A sum of squares for two coupled anharmonic coordinates

(a) A particle in two dimensions has H = −∇² + V with V = 2x²y² + y⁴/4 + x²/4 (ħ²/2m = 1). E₀ is its lowest energy. Enclose E₀ between a sum of squares and a Gaussian.
(b) As in (a), with V = 2x²y² + y⁴/4 + 9x².

Bounds are rounded outwards (lower ones down, upper ones up). Gaps and percentages come from the rounded numbers as printed.

(a) For any real vector field W, H = ΣAᵢ†Aᵢ + U with Aᵢ = ∂ᵢ + Wᵢ and U = V + div W − |W|². So E₀ ≥ min U.

W = (x/2, y/2) has div W = 1 and |W|² = x²/4 + y²/4, so
  U = 2x²y² + y⁴/4 − y²/4 + 1
    = (1/4)(y² − 1/2)² + 2x²y² + 15/16
and E₀ ≥ 15/16 > 0.93.

Upper bound. Let ψ² be Gaussian with variances (α, β) and mean 0, so that its kinetic energy is 1/(4α) + 1/(4β). Here ⟨V⟩ = 2αβ + 3β²/4 + α/4. With α = 1/2 and β = 1/2, E₀ ≤ (1/2 + 1/2) + (1/2 + 3/16 + 1/8) = 29/16 < 1.82.

So 0.93 ≤ E₀ ≤ 1.82, a gap of 52% of the zero-point energy. Numerically (uncertified) E₀ ≈ 1.717. On the same scale the lower bound misses it by 46%, and the upper by 6.0%.

(b) W = (x, y) has div W = 2 and |W|² = x² + y², so
  U = 2x²y² + y⁴/4 + 8x² − y² + 2
    = (1/4)(y² − 2)² + 2x²y² + 8x² + 1
and E₀ ≥ 1.

W = (3x, y/2) has div W = 7/2 and |W|² = 9x² + y²/4, so
  U = 2x²y² + y⁴/4 − y²/4 + 7/2
    = (1/4)(y² − 1/2)² + 2x²y² + 55/16
and E₀ ≥ 55/16 > 3.437.

Upper bound. Here ⟨V⟩ = 2αβ + 3β²/4 + 9α. With α = 1/6 and β = 1/2, E₀ ≤ (3/2 + 1/2) + (1/6 + 3/16 + 3/2) = 185/48 < 3.855.

So 3.437 ≤ E₀ ≤ 3.855, a gap of 11% of the zero-point energy. Numerically (uncertified) E₀ ≈ 3.8368. On the same scale the lower bounds 1.000 and 3.437 miss it by 74% and 10%, and the upper by 0.47%.